Heat-bath dynamics of the paths of a 3-state Markov chain

A doubly infinite sequence of the letters a, b, c is a stationary Markov chain, whose transition matrix is [[2,3,0], [2,1,2], [2,1,2]]/5. At rate 1 each site is redrawn given all the others. Bound the generator's gap Δ in equilibrium.

All bounds are rounded outwards (lower ones down, upper ones up). The percentage width comes from the printed bounds, as does the percentage after “at least”, which is rounded down.

Minus the generator is H = Σhᵢ, with projectors hᵢ = 1 − (conditional average over site i). In each context, with a dot for that site, the odds of a:b:c are
2:3:0 in a·a
2:1:0 in a·b
2:1:2 in b·a c·a
6:1:2 in b·b c·b
0:1:2 in b·c c·c
Elsewhere its value is forced.
The moves connect all fillings of 2 or more sites, so only constants are invariant.

Path coupling gives Δ ≥ κ if a one-site difference between two copies always heals faster, by κ, than it spreads. The same update rule extends to forbidden configurations, so the copies may pass through those. The difference heals at rate 1, and spreads at the total variation by which it shifts a neighbour's law. When the site beyond is a, b, c, that is:
difference | left | right | worst total
a/b | 4/15, 4/15, 4/15 | 2/5, 2/9, 2/3 | 14/15
a/c | 2/5, 2/5, 2/5 | 2/5, 2/9, 2/3 | 16/15
b/c | 2/3, 2/3, 2/3 | 0, 0, 0 | 2/3
So κ = 1 − 16/15 = −1/15, which fails.

H² is H plus anticommutators, and only nearby ones can be negative. They obey {hᵢ,hⱼ} ≥ −c(hᵢ + hⱼ), with c the largest canonical correlation below 1 between the two sites, given the rest. The leading cases, one for each nonzero value:
context | joint weights | c²
a··a | [[4,6,0], [6,3,6], [0,0,0]] | 4/15
a··b | [[4,2,0], [6,1,2], [0,0,0]] | 4/27
a··c | [[0,2,0], [0,1,2], [0,0,0]] | 4²/(2·3·3·2) = 4/9
So c ≤ 2/3: H² ≥ (1 − 2c)H has coefficient −1/3 and fails.

The transfer matrix on a, b, c is [[2,3,0], [2,1,2], [2,1,2]]/5. From x²(x − 1) = 0 its top eigenvalue is 1, with left vector (10, 9, 6) and right (1, 1, 1). So P(aa) = 4/25, P(ab) = 6/25, P(ba) = 18/125, P(bb) = 9/125, P(bc) = 18/125, P(ca) = 12/125, P(cb) = 6/125, P(cc) = 12/125.

Upper bounds. A test function Σₓe^(ikx)uₓ gives Δ ≤ f/S, its Dirichlet form over its variance, per site. Below, [w] is 1 where the string w occurs and 0 elsewhere. For u = [b] at k = π, f sums probability × rate × |change|² over one direction of each move that contributes: (b→a)a 18/125 × 2/5 × 1; (b→a)b 9/125 × 2/3 × 1; (c→b)a 12/125 × 1/5 × 1; (c→b)b 6/125 × 1/9 × 1; (c→b)c 12/125 × 1/3 × 1. S is the Fourier sum of the covariances at all distances, and both come from unrounded values. The best few distinct bounds from each length of string, with k the best multiple of π/2 or π/3 for each u:
u | mean | covariance at distance 0, 1, … | k | S | f | Δ ≤
[b] | 9/25 | 144/625, −36/625, 0 | π | 216/625 | 304/1875 | 38/81
[c] | 6/25 | 114/625, 24/625, 0 | 0 | 162/625 | 238/1875 | 119/243
[a] − [b] | 1/25 | 474/625, −96/625, 0 | π | 666/625 | 206/375 | 515/999
[a] − [c] | 4/25 | 384/625, 84/625, 0 | 0 | 552/625 | 832/1875 | 104/207
[ab] | 6/25 | 114/625, −36/625, 0 | π | 186/625 | 134/625 | 67/93
[cc] | 12/125 | 0.0868, 456/15625, 96/15625 | 0 | 492/3125 | 1016/9375 | 254/369
[abc] | 12/125 | 0.0868, −144/15625, −144/15625 | 2π/3 | 0.1052 | 824/9375 | 0.836
[bab] | 54/625 | 0.0789, −0.00746, 0.0133 | π | 49626/390625 | 9126/78125 | 845/919
Optimizing u on 2, 3, 4, 5, 6 sites (5, 13, 34, 89, 233 parameters, 0.2 s) gives Δ ≤ 0.459, 0.44876, 0.448503, 0.448499, 0.448499.

Lower bounds. Let εₘ be the least nonzero level of m consecutive terms with the worst fixed boundary. Terms more than 1 apart commute, so their products are ≥ 0, and ‖h‖ ≤ 1. Squaring the block and adding its translates, as Knabe did, then gives Δ ≥ (mεₘ − 1)/(m − 1). Gosset and Mozgunov's weights j(m + 1 − j) on the terms give (28/27)(ε₆ − 3/28) at m = 6. A semidefinite program also finds a γ for which H² − γH splits into positive m-term pieces and positive distant products, so Δ ≥ γ.
m | largest matrix | εₘ ≥ | that boundary | Knabe | Gosset–Mozgunov | unknowns in the program | γ | seconds
2 | 8 | 1/3 | a…c | none | none | 16 | 0.382 | 0.04
3 | 21 | 1/3 | a…c | none | 5/108 | 155 | 0.4467 | 0.06
4 | 55 | 1/3 | a…c | 1/9 | 10/63 | 1180 | 0.448470 | 0.6
5 | 144 | 0.333333 | a…c | 0.166 | 0.208 | – | not run | 0.04
6 | 377 | 0.333333 | a…c | 0.199 | 0.234 | – | not run | 0.4

So 0.448470 ≤ Δ ≤ 0.448499, a width of 0.0065% of the upper bound. The level ε₆ ≤ 0.333334, with ≈0, ≈0, ≈0, ≈0, 50, 50% of its energy on successive terms (averaged over its degenerate states), lies at least 25% below Δ: the ends put it inside the bulk gap.